The saturation field of a spin-(½, 1) Heisenberg strip with two sites, one triangle and two squares per cell

Each cell n ∈ ℤ has spins aₙ and bₙ of lengths ½ and 1 (ħ = 1), and

H = H₀ − h Sᶻ_total, with H₀ = Σₙ [−aₙ·aₙ₊₁ + 0.75 (aₙ·bₙ₊₁ + bₙ·aₙ₊₂ + aₙ·aₙ₊₂)].

Bracket h_sat, the least h at which the polarized state is a ground state.

Bounds and percentage ranges are rounded outwards (lower ends down, upper ends up), but values after ≈ are rounded to the nearest. Excesses come from the printed numbers.

The polarized state has ⟨H₀⟩ = −1/4 + 2 × 0.75 × 1/2 + 0.75 × 1/4 = 0.6875 per cell. A magnon (one spin lowered by a step) of momentum k costs an eigenvalue of h + T, where the Hermitian matrix T has

T_aa = −1.25 − cos k + 0.75 cos 2k, T_bb = −0.75, T_ab = 0.375√2 (e^(ik) + e^(−2ik)).

With u = cos k, det(h + T) = h² + 1.5u²h − uh − 2.75h − 2.25u³ − 1.125u² + 2.4375u + 0.9375. This is h(h − 2.25) at k = 0 and (h + 0.5)(h − 0.75) at k = π. Over all k, the largest root in h occurs at k ≈ 0.506π. Below it a magnon lowers the energy, so h_sat ≥ h₁ ≈ 2.35167.

For each spin let ν = s − Sᶻ and β = S⁺/√(2s). Then, summing the quadratic form over sites, H = const + β†(h + T)β + V, with

V = Σₙ [−ν(aₙ)ν(aₙ₊₁) + 0.75 [ν(aₙ)ν(bₙ₊₁) + ν(bₙ)ν(aₙ₊₂) + ν(aₙ)ν(aₙ₊₂)] + (h − 0.75) ν(bₙ)(ν(bₙ) − 1)/2].

Magnons attract through ν(aₙ)ν(aₙ₊₁), so h₁ might not suffice.

N magnons that change H₀ by E prove h_sat ≥ −E/N. A site named twice is lowered twice. On Bloch sums of the magnon pairs a₁b₁, a₁a₂, a₁a₄ and b₁a₂ with momentum π, H₀ changes by [[−2, −0.375√2, 0, −0.5], [−0.375√2, −4.25, 0.75, −0.375√2], [0, 0.75, −2.5, 0], [−0.5, −0.375√2, 0, −2]], with lowest level at most −4.7499, so h_sat ≥ 2.3749, above h₁. Each row below limits the span from the first magnon to the last, in sites ordered a₁, b₁, a₂, …, which cramps the larger N.

N | greatest span | states | momentum | mean span | h_sat ≥ | above h₁?
2 | 48 | 97 | π | 3.1 | 2.5458 | yes
3 | 24 | 600 | 0.49π | 13.0 | 2.4501 | yes
4 | 12 | 644 | 0 | 9.3 | 2.2759 | no
5 | 8 | 404 | π | 7.4 | 1.8407 | no
6 | 6 | 144 | 0 | 5.6 | 1.2580 | no

The two magnons favour a₁a₂ (65%), a₁a₄ (12%) and a₁b₁ (4.1%), with the rest spread over other configurations.

From above, H is the sum of the translates of

K = −(1/2) (a₁·a₂ + a₂·a₃) + (3/4) (a₁·b₂ + b₁·a₃ + a₁·a₃) − h[(1/3) (aᶻ₁ + aᶻ₂ + aᶻ₃) + (1/2) (bᶻ₁ + bᶻ₂)],

whose polarized state lies below all its states with 1, 2, 3 and 4 magnons beyond h ≈ 4.2343, 2.828, 2.127 and 1.430 respectively (no larger number needs more than the highest of these), so h_sat ≤ 4.235. Longer runs of sites, and added terms that cancel between translates, give these upper bounds:

best cluster tried of each length | equal shares | best terms added | excess over 2.5458 | time
a₁…a₃ | 4.235 | 2.716 | 6.7% | 0.1 s
a₁…b₃ | 4.059 | 2.711 | 6.5% | 0.2 s
b₁…b₄ | 3.00001 | 2.706 | 6.3% | 1 s

So 2.5458 ≤ h_sat ≤ 2.706, which exceeds h₁ by 8.2 to 15.1%. The lower bound comes from the row with N = 2 and greatest span 48, and the upper from the row b₁…b₄, by separate certificates that are not printed.

With coupling g on aₙ·bₙ₊₁ + bₙ·aₙ₊₂ + aₙ·aₙ₊₂, and 2, 3 and 4 magnons kept within spans of only 32, 16 and 10 sites, which can understate or hide their binding:

g | h₁ | reached at | from 2 to 4 magnons | best upper bound on a₁…b₃
0.375 | 1.125 | k = 0 | no clear gain | 1.1444
1.125 | 3.9588 | k ≈ 0.522π | 4.1073 (N = 2) | 4.3090
1.5 | 5.5840 | k ≈ 0.531π | 5.6843 (N = 2) | 5.9087
2.25 | 8.8530 | k ≈ 0.541π | 8.8615 (N = 2) | 9.1118
3 | 12.1312 | k ≈ 0.546π | no clear gain | 12.3214